LiBe⁶⁺ at a bond length of 0.25: from a local energy fitted at a few configurations to a proof

An electron moves around two fixed nuclei on the z axis: A, of charge 4, at z = −0.125, and B, of charge 3, at z = 0.125. Its distances are a from A and b from B. E is the ground-state energy. In atomic units, without the constant Coulomb energy between A and B,
  H = −∇²/2 + V, with V = −4/a − 3/b.
A large variational calculation gives E ≈ −18.6759 (computed), and the continuum starts at 0. The task is to prove a lower bound without a basis set.

Use the prolate spheroidal coordinates λ = 4(a + b) and μ = 4(a − b), and let p = λ² − μ², so that λ ≥ 1, −1 ≤ μ ≤ 1 and V = 8μ/p − 56λ/p. The lowest state is unique and has no nodes, so it is a function of λ and μ. With Δ = ∇²,
  |∇λ|² = 64(λ² − 1)/p, |∇μ|² = 64(1 − μ²)/p, ∇λ·∇μ = 0, Δλ = 128λ/p, Δμ = −128μ/p.

The local energy of φ = exp(−S) is
  W = Hφ/φ = V + ΔS/2 − |∇S|²/2.
For any state ψ of this form, integration by parts gives ⟨ψ|H − W|ψ⟩ = ∫|∇ψ − ψ∇φ/φ|²/2 ≥ 0, so E ≥ inf W (Barta's inequality). Here S must be finite inside the region. It may have cusps, but no kink across a surface, which would add a delta function to W. It is easy to choose the coefficients that maximize the lowest W on a sample of configurations, but that proves nothing, since the optimum tends to push W down wherever it is not sampled. So minimize W numerically to find a counterexample, a simple configuration where W is lower, add it to the sample, and optimize again. The coefficients are rounded one at a time, optimizing the rest again. Rounding can lower W a little. The final bound is a round number just below inf W, and its gap to E comes from the printed numbers. Where W can diverge, the constraint is that its leading coefficient is not negative. Limits are for ε → 0⁺.

Take S = αλ + βμ + γμ² + δ ln(1 + λ), for which
  W = 64γ(1 − μ²)/p + 8(8α − 7)λ/p + 8(1 − 8β)μ/p − 128γμ²/p + 64δλ/(p(1 + λ)) − 32δ(λ² − 1)/(p(1 + λ)²) − 32(α + δ/(1 + λ))²(λ² − 1)/p − 32(1 − μ²)(β + 2γμ)²/p.
The last two terms of S were picked by scanning about 30 simple ones, with constants sized from the variational wave function. That scan already optimized S over all configurations, and proved E ≥ −18.811 with
  S = 0.7667λ + 0.137μ − 0.097μ² − 0.145 ln(1 + λ).
Here the coefficients are found again from a sample, and the known optimum's gap to E sets how finely to round, and when to stop.

Begin with a sample of typical configurations, drawn at random from the variational wave function and moved to the nearest points of a coarse grid:
  λ = 2, μ = 0 (in the midplane): W = −24α² − 16αδ − 8β² − 8δ²/3 + 32α + 16γ + 8δ − 28
  λ = 3, μ = −0.5 (0.31 from A): W ≈ −19.657 + 21.943α + 3.6571β + 1.8286γ + 3.6571δ − (5.409α + 1.3522δ)² − (1.6562β − 1.6562γ)²
  λ = 2, μ = −0.5 (0.19 from A): W ≈ −30.933 + 34.133α + 8.5333β + 4.2667γ + 8.5333δ − (5.0596α + 1.6865δ)² − (2.5298β − 2.5298γ)²
  λ = 3, μ = 0.5 (0.31 from B): W ≈ −18.7429 + 21.9429α − 3.65714β + 1.82857γ + 3.65714δ − (5.40899α + 1.35225δ)² − (1.65616β + 1.65616γ)²
  λ = 3, μ = −1 (on the axis, 0.25 from A): W = −32α² − 16αδ − 2δ² + 24α + 8β − 16γ + 4δ − 22
  λ = 1.4, μ = −0.5 (0.11 from A): W ≈ −48.1871 + 52.3977α + 18.7135β + 9.35673γ + 18.7135δ − (4.2385α + 1.76604δ)² − (3.74634β − 3.74634γ)²
The last was added because the fit to the others lost too much in rounding.

Round 1. The best coefficients for the sample are about δ = −3.1, γ = 0.38, β = 0.586 and α = 1.4678, and the lowest W in it is then −15.924. That is above the computed E, so W must be lower somewhere else.
A counterexample is λ = 1 + ε, μ = 1 (at B), where
  εW → 32α − 32β − 64γ + 16δ − 24.
With these coefficients that is −70, so W → −∞. Add it to the sample.

Round 2. The best coefficients for the sample are about δ = −0.15, γ = −0.101, β = 0.1448 and α = 0.7678, and the lowest W in it is then −18.783.
A counterexample is λ = 1, μ = −0.3 (between A and B, 0.088 from A), where
  W ≈ −64.176 + 70.33α + 21.099β + 51.341γ + 35.165δ − (5.6569β − 3.3941γ)².
With these coefficients that is −18.932. Add it to the sample.

Round 3. The best coefficients for the sample are about δ = −0.148, γ = −0.0987, β = 0.1408 and α = 0.7674, and the lowest W in it is then −18.791.
A counterexample is λ = 1/ε + 1, μ = 0 (far away, in the midplane), where
  W → −32α².
With these coefficients that is −18.845. Add it to the sample.

Round 4. The best coefficients for the sample are about δ = −0.144, γ = −0.1, β = 0.144 and α = 0.7661, and the lowest W in it is then −18.793.
A counterexample is λ = 1.2, μ = 1 (on the axis, 0.025 from B), where
  W ≈ −134.545 + 174.545α − 145.455β − 290.909γ + 72.7273δ − (5.65685α + 2.5713δ)².
With these coefficients that is −18.862. Add it to the sample.

Round 5. The best coefficients for the sample are about δ = −0.144, γ = −0.1, β = 0.1438 and α = 0.7664, and the lowest W in it is then −18.796.
A counterexample is λ = 1.5, μ = 1 (on the axis, 0.063 from B), where
  W ≈ −60.8 + 76.8α − 51.2β − 102.4γ + 25.6δ − (5.6569α + 2.2627δ)².
With these coefficients that is −18.826. Add it to the sample.

Round 6. The best coefficients for the sample are about δ = −0.145, γ = −0.0997, β = 0.142 and α = 0.76642, and the lowest W in it is then −18.799.
A counterexample is λ = 1.3, μ = −0.4 (0.11 from A), where
  W ≈ −49.673 + 54.379α + 16.732β + 21.752γ + 20.915δ − (3.7989α + 1.6517δ)² − (4.1915β − 3.3532γ)².
With these coefficients that is −18.825. Add it to the sample.

Round 7. The best coefficients for the sample are about δ = −0.144, γ = −0.099, β = 0.141 and α = 0.7664, and the lowest W in it is then −18.803.
No configuration is much lower now. With S = 0.7664λ + 0.141μ − 0.099μ² − 0.144 ln(1 + λ), the inequality W ≥ −18.82, with its denominators cleared, was verified rigorously for all configurations by Bernstein subdivision. That proves E ≥ −18.82, which leaves a gap of 0.14 to the computed E. This bound is worse than the −18.811 that the scan had already proved. Without rounding, the lowest W in the sample could reach −18.800 (computed). So no coefficients can give more than about that, and the rest of the gap needs more terms.